Glauber dynamics of the Ising antiferromagnet in a field on the tetragonal lattice

Every site of the tetragonal lattice (each site has 4 in-plane bonds and 2 interlayer bonds) has a spin + or −. A configuration's weight has a factor 9/10 per in-plane bond with equal spins, 3/5 per interlayer bond with equal spins and 3 per +. At rate 1 each site is redrawn given the rest. Bound the generator's least nonzero decay rate Δ, for all large periodic systems whose sides are multiples of 6 cells.

All bounds and ranges are rounded outwards (lower limits down, upper ones up). The percentage width comes from the printed bounds.

Dobrushin's bound. A one-site difference between two coupled copies heals at rate 1. It spreads to a neighbour no faster than its influence, the total variation by which it changes that neighbour's law. So Δ ≥ 1 − Σ influence. Throughout, outside neighbours are treated as independent, even if shared or adjacent, which only adds cases. A site's law, as one neighbour (the partner) changes, with one row for each value of its odds:
other neighbours | odds +:− without the partner | P(+) if the partner is +, − | influence (decimals rounded up)
in-plane bond (largest only):
in-plane +++, interlayer ++ | 19683:25000 | 177147/427147, 2187/4687 | 0.0519
in-plane +++, interlayer +− | 2187:1000 | 19683/29683, 243/343 | 0.0454
in-plane ++−, interlayer ++ | 243:250 | 2187/4687, 27/52 | 0.0527
in-plane ++−, interlayer +− | 27:10 | 243/343, 3/4 | 57/1372
in-plane +−−, interlayer ++ | 6:5 | 27/52, 4/7 | 19/364
in-plane +−−, interlayer +− | 10:3 | 3/4, 100/127 | 19/508
in-plane −−−, interlayer ++ | 40:27 | 4/7, 400/643 | 228/4501
in-plane −−−, interlayer +− | 1000:243 | 100/127, 10000/12187 | 0.0332
interlayer bond (largest only):
in-plane ++++, interlayer + | 59049:50000 | 177147/427147, 19683/29683 | 0.2484
in-plane ++++, interlayer − | 6561:2000 | 19683/29683, 2187/2587 | 0.1823
in-plane +++−, interlayer + | 729:500 | 2187/4687, 243/343 | 0.2419
in-plane +++−, interlayer − | 81:20 | 243/343, 27/31 | 0.1626
in-plane ++−−, interlayer + | 9:5 | 27/52, 3/4 | 3/13
in-plane ++−−, interlayer − | 5:1 | 3/4, 25/28 | 1/7
in-plane +−−−, interlayer + | 20:9 | 4/7, 100/127 | 192/889
in-plane −−−−, interlayer + | 2000:729 | 400/643, 10000/12187 | 0.1985
With the largest influences rounded up, 1 − (4·0.0527 + 2·0.2484) gives Δ ≥ 0.2924.

Pairs. Minus the generator is a sum H of projectors hₓ = 1 − (conditional average over site x), which commute unless adjacent, so H² ≥ H + Σ{h,h′} over bonds. Also {h,h′} ≥ −c(h + h′), with c the two sites' maximal correlation given the rest. The largest distinct values:
bond | their odds without each other | joint weights | c²
in-plane | 243:250, 243:250 | [[59049,67500], [67500,62500]] | 0.00277
interlayer | 59049:50000, 59049:50000 | [[3486784401,4920750000], [4920750000,2500000000]] | 0.0617
So the largest c on each bond equals the largest influence, and this gains nothing on Dobrushin.

The coefficient of h may depend on the other sites, which h leaves alone. An exact check shows {h,h′} + ah + a′h′ ≥ 0 with these a, listed by the site's odds without its partner, for partner +, −:
interlayer bond: 59049:50000 → 0.22, 0.29; 6561:2000 → 0.17, 0.26; 50000:6561 → 0.1, 0.25; 729:500 → 0.22, 0.3; 2000:729 → 0.18, 0.3; 81:20 → 0.15, 0.26; 500:81 → 0.12, 0.25; 9:5 → 0.2, 0.31; 20:9 → 0.19, 0.31; 5:1 → 0.13, 0.26
in-plane bond: 19683:25000 → 0.05, 0.06; 25000:2187 → 0.02, 0.03; 2187:1000 → 0.04, 0.07; 243:40 → 0.03, 0.04; 243:250 → 0.05, 0.07; 250:27 → 0.02, 0.04; 1000:243 → 0.03, 0.06; 27:10 → 0.04, 0.06; 40:27 → 0.05, 0.07; 15:2 → 0.03, 0.04; 6:5 → 0.05, 0.07; 10:3 → 0.04, 0.06
Over its bonds, a site's a add up, for example, to 2·0.22 + 4·0.05 = 0.64 amid in-plane ++++, interlayer ++; 0.29 + 0.17 + 4·0.04 = 0.62 amid in-plane ++++, interlayer +−; 2·0.22 + 0.06 + 3·0.05 = 0.65 amid in-plane +++−, interlayer ++; 0.3 + 0.15 + 0.07 + 3·0.04 = 0.64 amid in-plane +++−, interlayer +−; 2·0.2 + 2·0.07 + 2·0.05 = 0.64 amid in-plane ++−−, interlayer ++; 0.31 + 0.13 + 2·0.06 + 2·0.04 = 0.64 amid in-plane ++−−, interlayer +−; 2·0.19 + 0.05 + 3·0.07 = 0.64 amid in-plane +−−−, interlayer ++. The largest possible sum is 0.65, so Δ ≥ 0.35.

Clusters. A semidefinite program shares the products in H² among the bonds and the connected sets of k sites, so that each set's Σb{h,h′} + Σah is ≥ 0 for every boundary. Then Δ ≥ 1 − Σa, summed over the sets that contain a site.
k | shapes | boundary cases | Δ ≥ (each a constant) | Δ ≥ (each a depends on the neighbours) | unknowns in the latter | seconds
2 | 2 | 133 | 0.2927 | 0.394 | 44 | 0.09
3 | 3 | 2070 | 0.332 | 0.404 | 213 | 4
Without the positive products of non-neighbours, k = 3 gives 0.398.

Upper bound. Δ ≤ ⟨H²⟩/⟨H⟩ for any test function. Take Σεₓuₓ, with u = 1, −1 on +, − and ε alternating in sign. With dₓ = hₓuₓ, the ratio is 1 + 2Σ_bonds Re(ε*ε′)⟨dd′⟩/Σ_sites |ε|²⟨d²⟩. Each average lies between its extremes over all boundary conditions of a surrounding patch:
patch | ⟨d²⟩ | ⟨dd′⟩ in-plane | ⟨dd′⟩ interlayer | Δ ≤
12 sites (0.04 s) | 0.7 to 0.939 | 0.0269 to 0.0463 | 0.144 to 0.208 | 0.579
14 sites (0.06 s) | 0.705 to 0.935 | 0.0272 to 0.0459 | 0.144 to 0.207 | 0.576
20 sites (1 s) | 0.723 to 0.916 | 0.0281 to 0.0448 | 0.146 to 0.203 | 0.559
Per cell, the last is 1 + (−4·0.0281 − 2·0.146)/(0.916). So 0.404 ≤ Δ ≤ 0.559, a width of 28% of the upper bound.